Three-index inequalities that P, Q and G leave violated

Example 1: hydroxyacetone, in STO-3G

Hydroxyacetone (C₃H₆O₂, SMILES CC(=O)CO, with its heavy atoms numbered from the left). Its nuclei are fixed at these points, in Å:
C1 −0.017 0.466 −1.831
C2 0.015 −0.173 −0.474
O3 0.014 −1.365 −0.285
C4 0.033 0.777 0.71
O5 −0.037 0.082 1.919
H6 −1.041 0.768 −2.045
H7 0.613 1.35 −1.863
H8 0.295 −0.249 −2.588
H9 −0.813 1.473 0.632
H10 0.961 1.367 0.67
H11 −0.015 −0.865 1.695
We keep 30 electrons in 26 localized RHF/STO-3G orbitals, and freeze 10 core electrons. Filled in Hartree–Fock: 1 = σ(C1–C2), 2 = σ(C1–H6), 3 = σ(C1–H7), 4 = σ(C1–H8), 5 = σ(C2–O3), 6 = π(C2–O3), 7 = σ(C2–C4), 8 = sp(O3), 9 = p(O3), 10 = σ(C4–O5), 11 = σ(C4–H9), 12 = σ(C4–H10), 13 = sp(O5), 14 = p(O5), 15 = σ(O5–H11). Empty: 16 = σ*(C1–C2), 17 = σ*(C1–H6), 18 = σ*(C1–H7), 19 = σ*(C1–H8), 20 = σ*(C2–O3), 21 = π*(C2–O3), 22 = σ*(C2–C4), 23 = σ*(C4–O5), 24 = σ*(C4–H9), 25 = σ*(C4–H10), 26 = σ*(O5–H11).

H is the Hamiltonian in these orbitals, defined by its integrals rounded to doubles, and E₀ is its lowest singlet energy, in this finite basis and not the continuum. Energies are in millihartree, measured from the Hartree–Fock energy, rounded to −263.35850 hartree. Hartree–Fock means the solution that our iterations reach, which need not be the lowest. Bounds are proved, rounding errors included, and other numbers are only computed. The bounds are rounded outwards, and the windows between them come from the printed numbers. A solve can stop short of its optimum, usually by under 0.1 millihartree, so two solves of the same program can differ slightly.

A lower bound L comes from a semidefinite program that writes H − L as a sum of squares, plus terms that vanish at this electron number and spin. The P, Q and G conditions supply the squares O†O in which O is a sum of terms a_p a_q (P), of terms a†_p a†_q (Q), or of terms a†_p a_q and a constant (G). The T2′ condition supplies (C + u)†(C + u) + (C + v)(C + v)†, whose three-body parts cancel. Here C is a sum of cubic terms a†_p a_q a_r, and u and v are sums of single annihilators. The T1 condition supplies C†C + CC† with C a sum of terms a_p a_q a_r. For a singlet, T1 and T2′ each split by the spin of C, into a doublet and a quartet part. The quartet part of T2′ has no u or v, so it is plain T2. The dual program minimizes the energy over one- and two-electron density matrices that give the vanishing terms a zero mean and no allowed square a negative one. No real state need have these relaxed density matrices. A square's mean is a quadratic form in its coefficients, so each condition says that this form's matrix has no negative eigenvalue. To write it, we normal-order the terms with respect to Hartree–Fock, and count distinct products of spin-orbital operators as orthonormal.

An upper bound comes from a trial state, for which we try two or more choices of orbitals and starting point, suggested by a rough solve with the whole T2′ doublet, and keep the most promising. Apart from the bound, we compute the state's second-order perturbation correction, from a random sample of its terms if there are too many to sum.

A selected-CI trial state of about 1 million determinants in localized orbitals gives E₀ ≤ −312.0, and second-order perturbation theory would lower its energy by 1.5. P, Q and G give E₀ ≥ −419.9, so the window between the bounds is 107.9 wide.

We show by hand that no state has the relaxed density matrices of P, Q and G. Any C that is cubic in creators and annihilators has {C†, C} = C†C + CC† ≥ 0, and this anticommutator is at most a two-electron operator. To find short C that violate it, we take the terms that weigh most in the lowest eigenvectors of the T1 and T2 matrices, up to 900 for each spin and symmetry, and run a beam search over sums of up to four of them. Here are a few, picked for both violation and variety, with their coefficients rounded to integers. Spin orbitals are written as an orbital's number and a spin, n is a†a, and means are in thousandths. Everything is real, so ⟨{B†, A}⟩ = ⟨{A†, B}⟩.

Inequality 1 is of type T1, on 1 = σ(C1–C2), 16 = σ*(C1–C2) and 21 = π*(C2–O3).
Let C = a21↑ a16↑ a1↑.
{C†, C} = 1 − n1↑ − n16↑ − n21↑ + n1↑ n16↑ + n1↑ n21↑ + n16↑ n21↑
operator | trial state | relaxed
n1↑ | 988.7 | 981.5
n16↑ | 13.2 | 19.6
n21↑ | 49.9 | 79.4
n1↑ n16↑ | 4.7 | 2.5
n1↑ n21↑ | 48.3 | 69.3
n16↑ n21↑ | 1.2 | 7.3
At the relaxed density matrices:
⟨{C†, C}⟩ = 1000 − 981.5 − 19.6 − 79.4 + 2.5 + 69.3 + 7.3 = −1.4
That is negative, where the trial state gives 2.4. Imposing T1 on this triple of orbitals, with every choice of spins, raises the lower bound by 0.03.

Inequality 2 is of type T2, on 4 = σ(C1–H8), 19 = σ*(C1–H8) and 21 = π*(C2–O3).
Let A = a†21↓ a19↑ a4↑ and B = a†21↓ a21↑ a4↑.
{A†, A} = n21↓ + n4↑ n19↑ − n4↑ n21↓ − n19↑ n21↓
{B†, B} = n21↓ + n4↑ n21↑ − n4↑ n21↓ − n21↑ n21↓
{A†, B} = n4↑ a†19↑ a21↑ − n21↓ a†19↑ a21↑
operator | trial state | relaxed
n21↓ | 49.86 | 79.44
n4↑ n19↑ | 1.23 | 0.86
n4↑ n21↓ | 49.25 | 74.59
n19↑ n21↓ | 0.62 | 7.07
n4↑ a†19↑ a21↑ | 1.15 | 3.19
n21↓ a†19↑ a21↑ | 0.90 | 0.62
n4↑ n21↑ | 49.21 | 74.35
n21↑ n21↓ | 37.62 | 43.57
At the relaxed density matrices:
⟨{A†, A}⟩ = 79.44 + 0.86 − 74.59 − 7.07 = −1.36
⟨{B†, B}⟩ = 79.44 + 74.35 − 74.59 − 43.57 = 35.63
⟨{A†, B}⟩ = 3.19 − 0.62 = 2.57
Take C = 8A − B. Then ⟨{C†, C}⟩ = −64·1.36 + 35.63 − 16·2.57 = −92.53.
That is negative, where the trial state gives 86.28. Imposing T2′ on these triples of orbitals, with every choice of spins and any u and v, raises the lower bound by 0.01.

Inequality 3 is of type T1, on 2 = σ(C1–H6), 6 = π(C2–O3), 17 = σ*(C1–H6) and 21 = π*(C2–O3).
Let A = a21↑ a6↑ a21↓ and B = a21↑ a2↑ a17↓.
{A†, A} = 1 − n6↑ − n21↑ − n21↓ + n6↑ n21↑ + n6↑ n21↓ + n21↑ n21↓
{B†, B} = 1 − n2↑ − n21↑ − n17↓ + n2↑ n21↑ + n2↑ n17↓ + n17↓ n21↑
{A†, B} = a†6↑ a†21↓ a17↓ a2↑
operator | trial state | relaxed
n6↑ | 951.80 | 944.11
n21↑ | 49.86 | 79.44
n21↓ | 49.86 | 79.44
n6↑ n21↑ | 4.78 | 25.71
n6↑ n21↓ | 11.96 | 32.74
n21↑ n21↓ | 37.62 | 43.57
a†6↑ a†21↓ a17↓ a2↑ | 0.13 | −0.75
n2↑ | 988.79 | 984.46
n17↓ | 11.26 | 16.65
n2↑ n21↑ | 48.87 | 70.93
n2↑ n17↓ | 2.29 | 2.50
n17↓ n21↑ | 0.86 | 6.96
At the relaxed density matrices:
⟨{A†, A}⟩ = 1000 − 944.11 − 79.44 − 79.44 + 25.71 + 32.74 + 43.57 = −0.97
⟨{B†, B}⟩ = 1000 − 984.46 − 79.44 − 16.65 + 70.93 + 2.50 + 6.96 = −0.16
⟨{A†, B}⟩ = −0.75
Take C = A + B. Then ⟨{C†, C}⟩ = −0.97 − 0.16 − 2·0.75 = −2.63.
That is negative, where the trial state gives 5.21. Imposing T1 on these triples of orbitals, with every choice of spins, raises the lower bound by 0.02.

Inequality 4 is of type T1, on 2 = σ(C1–H6), 3 = σ(C1–H7), 17 = σ*(C1–H6) and 21 = π*(C2–O3).
Let A = a21↑ a17↑ a2↑ and B = a21↑ a17↑ a3↑.
{A†, A} = 1 − n2↑ − n17↑ − n21↑ + n2↑ n17↑ + n2↑ n21↑ + n17↑ n21↑
{B†, B} = 1 − n3↑ − n17↑ − n21↑ + n3↑ n17↑ + n3↑ n21↑ + n17↑ n21↑
{A†, B} = −a†2↑ a3↑ + n17↑ a†2↑ a3↑ + n21↑ a†2↑ a3↑
operator | trial state | relaxed
n2↑ | 988.8 | 984.5
n17↑ | 11.3 | 16.7
n21↑ | 49.9 | 79.4
n2↑ n17↑ | 1.5 | 1.8
n2↑ n21↑ | 48.9 | 70.9
n17↑ n21↑ | 0.6 | 6.6
a†2↑ a3↑ | 1.2 | 0.9
n17↑ a†2↑ a3↑ | 0.6 | 0.8
n21↑ a†2↑ a3↑ | 0.2 | 2.3
n3↑ | 989.1 | 984.9
n3↑ n17↑ | 10.7 | 10.3
n3↑ n21↑ | 49.1 | 72.7
At the relaxed density matrices:
⟨{A†, A}⟩ = 1000 − 984.5 − 16.7 − 79.4 + 1.8 + 70.9 + 6.6 = −1.3
⟨{B†, B}⟩ = 1000 − 984.9 − 16.7 − 79.4 + 10.3 + 72.7 + 6.6 = 8.6
⟨{A†, B}⟩ = −0.9 + 0.8 + 2.3 = 2.2
Take C = 3A − B. Then ⟨{C†, C}⟩ = −9·1.3 + 8.6 − 6·2.2 = −16.3.
That is negative, where the trial state gives 21.5. Imposing T1 on these triples of orbitals, with every choice of spins, raises the lower bound by 0.02.

Inequality 5 is of type T2, on 2 = σ(C1–H6), 6 = π(C2–O3), 17 = σ*(C1–H6) and 21 = π*(C2–O3).
Let A = a†2↓ a21↑ a2↑, B = a†6↓ a17↑ a2↑ and D = a†2↓ a17↑ a2↑.
{A†, A} = n2↓ + n2↑ n21↑ − n2↑ n2↓ − n2↓ n21↑
{B†, B} = n6↓ + n2↑ n17↑ − n2↑ n6↓ − n6↓ n17↑
{D†, D} = n2↓ + n2↑ n17↑ − n2↑ n2↓ − n2↓ n17↑
{A†, B} = −a†21↑ a†6↓ a2↓ a17↑
{A†, D} = n2↑ a†21↑ a17↑ − n2↓ a†21↑ a17↑
{B†, D} = a†2↓ a6↓ − n2↑ a†2↓ a6↓ − n17↑ a†2↓ a6↓
operator | trial state | relaxed
n2↓ | 988.8 | 984.5
n2↑ n21↑ | 48.9 | 70.9
n2↑ n2↓ | 986.0 | 983.1
n2↓ n21↑ | 49.2 | 73.5
a†21↑ a†6↓ a2↓ a17↑ | 0.1 | −0.8
n2↑ a†21↑ a17↑ | −3.8 | −9.1
n2↓ a†21↑ a17↑ | −3.5 | −8.3
n6↓ | 951.8 | 944.1
n2↑ n17↑ | 1.5 | 1.8
n2↑ n6↓ | 941.2 | 933.0
n6↓ n17↑ | 10.4 | 12.4
a†2↓ a6↓ | −2.1 | −3.2
n2↑ a†2↓ a6↓ | −1.5 | −2.0
n17↑ a†2↓ a6↓ | −0.7 | −1.6
n2↓ n17↑ | 2.3 | 2.5
At the relaxed density matrices:
⟨{A†, A}⟩ = 984.5 + 70.9 − 983.1 − 73.5 = −1.2
⟨{B†, B}⟩ = 944.1 + 1.8 − 933.0 − 12.4 = 0.5
⟨{D†, D}⟩ = 984.5 + 1.8 − 983.1 − 2.5 = 0.7
⟨{A†, B}⟩ = 0.8
⟨{A†, D}⟩ = −9.1 + 8.3 = −0.8
⟨{B†, D}⟩ = −3.2 + 2.0 + 1.6 = 0.4
Take C = 2A − B + D. Then ⟨{C†, C}⟩ = −4·1.2 + 0.5 + 0.7 − 4·0.8 − 4·0.8 − 2·0.4 = −10.8.
That is negative, where the trial state gives 12.7. Imposing T2′ on these triples of orbitals, with every choice of spins and any u and v, raises the lower bound by 0.03.

Inequality 6 is of type T2, on 1 = σ(C1–C2), 2 = σ(C1–H6), 4 = σ(C1–H8), 16 = σ*(C1–C2) and 19 = σ*(C1–H8).
Let A = a†16↑ a19↑ a4↑, B = a†16↑ a19↑ a2↑ and D = a†1↓ a4↓ a4↑.
{A†, A} = n16↑ − n4↑ n16↑ + n4↑ n19↑ − n16↑ n19↑
{B†, B} = n16↑ − n2↑ n16↑ + n2↑ n19↑ − n16↑ n19↑
{D†, D} = n1↓ − n1↓ n4↑ + n4↑ n4↓ − n1↓ n4↓
{A†, B} = −n16↑ a†4↑ a2↑ + n19↑ a†4↑ a2↑
{A†, D} = a†19↑ a†1↓ a4↓ a16↑
{B†, D} = 0
operator | trial state | relaxed
n16↑ | 13.18 | 19.60
n4↑ n16↑ | 12.56 | 12.78
n4↑ n19↑ | 1.23 | 0.86
n16↑ n19↑ | 0.22 | 7.30
n16↑ a†4↑ a2↑ | −0.05 | −1.06
n19↑ a†4↑ a2↑ | 0.61 | 0.76
a†19↑ a†1↓ a4↓ a16↑ | −2.36 | −3.35
n2↑ n16↑ | 12.51 | 12.86
n2↑ n19↑ | 10.39 | 9.07
n1↓ | 988.73 | 981.55
n1↓ n4↑ | 978.57 | 973.41
n4↑ n4↓ | 986.55 | 983.87
n1↓ n4↓ | 978.01 | 973.12
At the relaxed density matrices:
⟨{A†, A}⟩ = 19.60 − 12.78 + 0.86 − 7.30 = 0.38
⟨{B†, B}⟩ = 19.60 − 12.86 + 9.07 − 7.30 = 8.51
⟨{D†, D}⟩ = 981.55 − 973.41 + 983.87 − 973.12 = 18.89
⟨{A†, B}⟩ = 1.06 + 0.76 = 1.82
⟨{A†, D}⟩ = −3.35
Take C = 5A − B + D. Then ⟨{C†, C}⟩ = 25·0.38 + 8.51 + 18.89 − 10·1.82 − 10·3.35 = −14.80.
That is negative, where the trial state gives 40.09. Imposing T2′ on these triples of orbitals, with every choice of spins and any u and v, raises the lower bound by 0.03.

Now we try longer operators. For each condition below we find the lowest eigenvector of its whole matrix at the relaxed density matrices of P, Q and G. We rank its cubic terms by their squared coefficient times their diagonal element's height above that eigenvalue. We take the highest, with every choice of spins on the same orbitals, and impose the condition on those alone, with any u and v for T2′. The eigenvalues are those of that smaller matrix, in thousandths. A negative eigenvalue is a violation, and any above −0.05 is shown as 0.

T1 doublet:
cubic terms | lowest eigenvalue | fifth | E₀ ≥ | gain
14 | −2.5 | 0 | −419.8 | 0.1
40 | −5.5 | −0.9 | −419.4 | 0.5
146 | −8.3 | −4.6 | −417.1 | 2.8
444 | −11.0 | −7.2 | −411.4 | 8.5
1411 | −12.6 | −9.5 | −398.8 | 21.1
5850 (all) | −13.2 | −12.9 | −371.3 | 48.6

T2 quartet:
cubic terms | lowest eigenvalue | fifth | E₀ ≥ | gain
10 | −0.3 | 0 | −419.9 | 0.0
30 | −1.4 | 0 | −419.9 | 0.0
100 | −5.4 | −1.9 | −418.4 | 1.5
300 | −8.6 | −4.6 | −414.5 | 5.4
1000 | −10.7 | −7.8 | −405.0 | 14.9
3000 | −11.7 | −9.6 | −390.9 | 29.0
8450 (all) | −12.0 | −11.2 | −370.6 | 49.3

T2′ doublet:
cubic terms | lowest eigenvalue | fifth | E₀ ≥ | gain
17 | −3.7 | 0 | −419.4 | 0.5
52 | −11.7 | 0 | −418.2 | 1.7
170 | −23.0 | −3.7 | −411.9 | 8.0
473 | −32.9 | −8.3 | −400.9 | 19.0
1560 | −40.8 | −16.9 | −378.7 | 41.2
4505 | −45.4 | −25.6 | −350.1 | 69.8
17576 (all) | −47.6 | −40.1 | −316.7 | 103.2

Example 2: crotonaldehyde with its C1–C2–C3–C4 dihedral at 150°, in the valence orbitals of 6-31G

The definitions and methods carry over from above, with every symbol now referring to this example.

Crotonaldehyde (C₄H₆O, SMILES C/C=C/C=O, with its heavy atoms numbered from the left), turned about its C2–C3 bond so that the dihedral C1–C2–C3–C4 is 150° (from 180°). Its nuclei are fixed at these points, in Å:
C1 −0.166 0.178 −2.378
C2 0.186 −0.387 −1.052
C3 0.201 0.298 0.093
C4 −0.08 −0.323 1.379
O −0.081 0.246 2.442
H6 −1.015 −0.362 −2.798
H7 −0.415 1.233 −2.307
H8 0.668 0.053 −3.068
H9 0.447 −1.439 −1.043
H10 0.424 1.356 0.112
H11 −0.304 −1.408 1.314
We keep 28 electrons in 26 localized RHF/6-31G valence orbitals, freeze 10 core electrons and leave out everything beyond the span of the intrinsic atomic orbitals (built on a minimal ANO-RCC basis). Filled in Hartree–Fock: 1 = σ(C1–C2), 2 = σ(C1–H6), 3 = σ(C1–H7), 4 = σ(C1–H8), 5 = σ(C2–C3), 6 = π(C2–C3), 7 = σ(C2–H9), 8 = σ(C3–C4), 9 = σ(C3–H10), 10 = σ(C4–O), 11 = π(C4–O), 12 = σ(C4–H11), 13 = sp(O), 14 = p(O). Empty: 15 = σ*(C1–C2), 16 = σ*(C1–H6), 17 = σ*(C1–H7), 18 = σ*(C1–H8), 19 = σ*(C2–C3), 20 = π*(C2–C3), 21 = σ*(C2–H9), 22 = σ*(C3–C4), 23 = σ*(C3–H10), 24 = σ*(C4–O), 25 = π*(C4–O), 26 = σ*(C4–H11).

Energies are in millihartree, measured from the Hartree–Fock energy, rounded to −229.68318 hartree.

A selected-CI trial state of about 1 million determinants in localized orbitals gives E₀ ≤ −320.9, and second-order perturbation theory would lower its energy by 2.0. P, Q and G give E₀ ≥ −442.8, so the window between the bounds is 121.9 wide.

Inequality 1 is of type T1, on 6 = π(C2–C3), 20 = π*(C2–C3) and 25 = π*(C4–O).
Let C = a25↑ a20↑ a6↑.
{C†, C} = 1 − n6↑ − n20↑ − n25↑ + n6↑ n20↑ + n6↑ n25↑ + n20↑ n25↑
operator | trial state | relaxed
n6↑ | 957.4 | 941.7
n20↑ | 45.1 | 68.2
n25↑ | 39.3 | 59.4
n6↑ n20↑ | 8.5 | 18.6
n6↑ n25↑ | 35.1 | 35.9
n20↑ n25↑ | 1.7 | 12.0
At the relaxed density matrices:
⟨{C†, C}⟩ = 1000 − 941.7 − 68.2 − 59.4 + 18.6 + 35.9 + 12.0 = −2.8
That is negative, where the trial state gives 3.5. Imposing T1 on this triple of orbitals, with every choice of spins, raises the lower bound by 0.02.

Inequality 2 is of type T1, on 12 = σ(C4–H11), 14 = p(O) and 26 = σ*(C4–H11).
Let C = a26↑ a14↑ a12↓.
{C†, C} = 1 − n14↑ − n26↑ − n12↓ + n14↑ n26↑ + n12↓ n14↑ + n12↓ n26↑
operator | trial state | relaxed
n14↑ | 995.62 | 983.57
n26↑ | 12.95 | 17.30
n12↓ | 988.42 | 982.63
n14↑ n26↑ | 10.88 | 9.81
n12↓ n14↑ | 984.33 | 970.72
n12↓ n26↑ | 4.01 | 1.98
At the relaxed density matrices:
⟨{C†, C}⟩ = 1000 − 983.57 − 17.30 − 982.63 + 9.81 + 970.72 + 1.98 = −0.99
That is negative, where the trial state gives 2.23. Imposing T1 on this triple of orbitals, with every choice of spins, raises the lower bound by 0.12.

Inequality 3 is of type T2, on 14 = p(O) and 26 = σ*(C4–H11).
Let C = a†26↓ a26↑ a14↑.
{C†, C} = n26↓ + n14↑ n26↑ − n14↑ n26↓ − n26↑ n26↓
operator | trial state | relaxed
n26↓ | 12.95 | 17.30
n14↑ n26↑ | 10.88 | 9.81
n14↑ n26↓ | 12.46 | 12.83
n26↑ n26↓ | 9.00 | 14.89
At the relaxed density matrices:
⟨{C†, C}⟩ = 17.30 + 9.81 − 12.83 − 14.89 = −0.61
That is negative, where the trial state gives 2.37. Imposing T2′ on this triple of orbitals, with every choice of spins and any u and v, raises the lower bound by 0.01.

Inequality 4 is of type T1, on 1 = σ(C1–C2), 6 = π(C2–C3), 15 = σ*(C1–C2) and 20 = π*(C2–C3).
Let A = a15↑ a1↑ a20↓ and B = a15↑ a6↑ a15↓.
{A†, A} = 1 − n1↑ − n15↑ − n20↓ + n1↑ n15↑ + n1↑ n20↓ + n15↑ n20↓
{B†, B} = 1 − n6↑ − n15↑ − n15↓ + n6↑ n15↑ + n6↑ n15↓ + n15↑ n15↓
{A†, B} = a†1↑ a†20↓ a15↓ a6↑
operator | trial state | relaxed
n1↑ | 988.16 | 981.39
n15↑ | 11.86 | 18.40
n20↓ | 45.11 | 68.25
n1↑ n15↑ | 2.58 | 1.46
n1↑ n20↓ | 43.58 | 58.62
n15↑ n20↓ | 1.76 | 7.81
a†1↑ a†20↓ a15↓ a6↑ | 5.14 | 9.88
n6↑ | 957.37 | 941.74
n15↓ | 11.86 | 18.40
n6↑ n15↑ | 10.78 | 12.16
n6↑ n15↓ | 10.68 | 12.10
n15↑ n15↓ | 6.68 | 13.15
At the relaxed density matrices:
⟨{A†, A}⟩ = 1000 − 981.39 − 18.40 − 68.25 + 1.46 + 58.62 + 7.81 = −0.15
⟨{B†, B}⟩ = 1000 − 941.74 − 18.40 − 18.40 + 12.16 + 12.10 + 13.15 = 58.87
⟨{A†, B}⟩ = 9.88
Take C = 5A − B. Then ⟨{C†, C}⟩ = −25·0.15 + 58.87 − 10·9.88 = −43.68.
That is negative, where the trial state gives 65.40. Imposing T1 on these triples of orbitals, with every choice of spins, raises the lower bound by 0.03.

Inequality 5 is of type T2, on 1 = σ(C1–C2), 3 = σ(C1–H7), 6 = π(C2–C3), 15 = σ*(C1–C2), 17 = σ*(C1–H7) and 20 = π*(C2–C3).
Let A = a†1↓ a15↑ a1↑, B = a†6↓ a20↑ a1↑ and D = a†3↓ a17↑ a1↑.
{A†, A} = n1↓ + n1↑ n15↑ − n1↑ n1↓ − n1↓ n15↑
{B†, B} = n6↓ + n1↑ n20↑ − n1↑ n6↓ − n6↓ n20↑
{D†, D} = n3↓ + n1↑ n17↑ − n1↑ n3↓ − n3↓ n17↑
{A†, B} = −a†15↑ a†6↓ a1↓ a20↑
{A†, D} = −a†15↑ a†3↓ a1↓ a17↑
{B†, D} = −a†20↑ a†3↓ a6↓ a17↑
operator | trial state | relaxed
n1↓ | 988.16 | 981.39
n1↑ n15↑ | 2.58 | 1.46
n1↑ n1↓ | 982.91 | 977.44
n1↓ n15↑ | 4.65 | 4.57
a†15↑ a†6↓ a1↓ a20↑ | 5.14 | 9.88
a†15↑ a†3↓ a1↓ a17↑ | −2.25 | −3.25
n6↓ | 957.37 | 941.74
n1↑ n20↑ | 43.63 | 59.07
n1↑ n6↓ | 946.97 | 931.31
n6↓ n20↑ | 12.69 | 22.50
a†20↑ a†3↓ a6↓ a17↑ | 0.53 | −1.82
n3↓ | 989.02 | 984.70
n1↑ n17↑ | 10.33 | 7.71
n1↑ n3↓ | 977.93 | 973.49
n3↓ n17↑ | 2.04 | 1.35
At the relaxed density matrices:
⟨{A†, A}⟩ = 981.39 + 1.46 − 977.44 − 4.57 = 0.84
⟨{B†, B}⟩ = 941.74 + 59.07 − 931.31 − 22.50 = 47.00
⟨{D†, D}⟩ = 984.70 + 7.71 − 973.49 − 1.35 = 17.57
⟨{A†, B}⟩ = −9.88
⟨{A†, D}⟩ = 3.25
⟨{B†, D}⟩ = 1.82
Take C = 4A + B − D. Then ⟨{C†, C}⟩ = 16·0.84 + 47.00 + 17.57 − 8·9.88 − 8·3.25 − 2·1.82 = −30.67.
That is negative, where the trial state gives 53.54. Imposing T2′ on these triples of orbitals, with every choice of spins and any u and v, raises the lower bound by 0.11.

Inequality 6 is of type T2, on 1 = σ(C1–C2), 2 = σ(C1–H6), 3 = σ(C1–H7), 15 = σ*(C1–C2) and 17 = σ*(C1–H7).
Let A = a†15↑ a17↑ a3↑, B = a†15↑ a17↑ a2↑, D = a†1↓ a3↓ a3↑ and F = a†17↓ a15↓ a3↑.
{A†, A} = n15↑ − n3↑ n15↑ + n3↑ n17↑ − n15↑ n17↑
{B†, B} = n15↑ − n2↑ n15↑ + n2↑ n17↑ − n15↑ n17↑
{D†, D} = n1↓ − n1↓ n3↑ + n3↑ n3↓ − n1↓ n3↓
{F†, F} = n17↓ + n3↑ n15↓ − n3↑ n17↓ − n15↓ n17↓
{A†, B} = −n15↑ a†3↑ a2↑ + n17↑ a†3↑ a2↑
{A†, D} = a†17↑ a†1↓ a3↓ a15↑
{A†, F} = a†17↑ a†17↓ a15↓ a15↑
{B†, D} = 0
{B†, F} = 0
{D†, F} = a†3↓ a†17↓ a15↓ a1↓
operator | trial state | relaxed
n15↑ | 11.86 | 18.40
n3↑ n15↑ | 11.26 | 11.17
n3↑ n17↑ | 1.14 | 0.51
n15↑ n17↑ | 0.21 | 7.22
n15↑ a†3↑ a2↑ | −0.10 | −0.98
n17↑ a†3↑ a2↑ | 0.61 | 0.67
a†17↑ a†1↓ a3↓ a15↑ | −2.25 | −3.25
a†17↑ a†17↓ a15↓ a15↑ | 1.35 | 1.86
n2↑ n15↑ | 11.17 | 11.32
n2↑ n17↑ | 10.34 | 8.60
n1↓ | 988.16 | 981.39
n1↓ n3↑ | 977.93 | 973.49
n3↑ n3↓ | 986.51 | 983.48
n1↓ n3↓ | 977.40 | 973.20
a†3↓ a†17↓ a15↓ a1↓ | −0.21 | −0.14
n17↓ | 10.86 | 15.13
n3↑ n15↓ | 11.19 | 10.77
n3↑ n17↓ | 2.04 | 1.35
n15↓ n17↓ | 0.21 | 7.22
At the relaxed density matrices:
⟨{A†, A}⟩ = 18.40 − 11.17 + 0.51 − 7.22 = 0.52
⟨{B†, B}⟩ = 18.40 − 11.32 + 8.60 − 7.22 = 8.46
⟨{D†, D}⟩ = 981.39 − 973.49 + 983.48 − 973.20 = 18.18
⟨{F†, F}⟩ = 15.13 + 10.77 − 1.35 − 7.22 = 17.33
⟨{A†, B}⟩ = 0.98 + 0.67 = 1.65
⟨{A†, D}⟩ = −3.25
⟨{A†, F}⟩ = 1.86
⟨{D†, F}⟩ = −0.14
Take C = 6A − B + D − F. Then ⟨{C†, C}⟩ = 36·0.52 + 8.46 + 18.18 + 17.33 − 12·1.65 − 12·3.25 − 12·1.86 + 2·0.14 = −18.15.
That is negative, where the trial state gives 53.74. Imposing T2′ on these triples of orbitals, with every choice of spins and any u and v, raises the lower bound by 0.02.

Now we try longer operators.

T2′ doublet:
cubic terms | lowest eigenvalue | fifth | E₀ ≥ | gain
14 | 0 | 0 | −442.8 | 0.0
45 | −6.3 | 0 | −442.6 | 0.2
160 | −22.1 | −1.8 | −440.4 | 2.4
469 | −31.6 | −8.6 | −433.2 | 9.6
1574 | −41.1 | −18.3 | −407.7 | 35.1
4503 | −47.2 | −28.8 | −373.7 | 69.1
17576 (all) | −50.4 | −45.0 | −326.5 | 116.3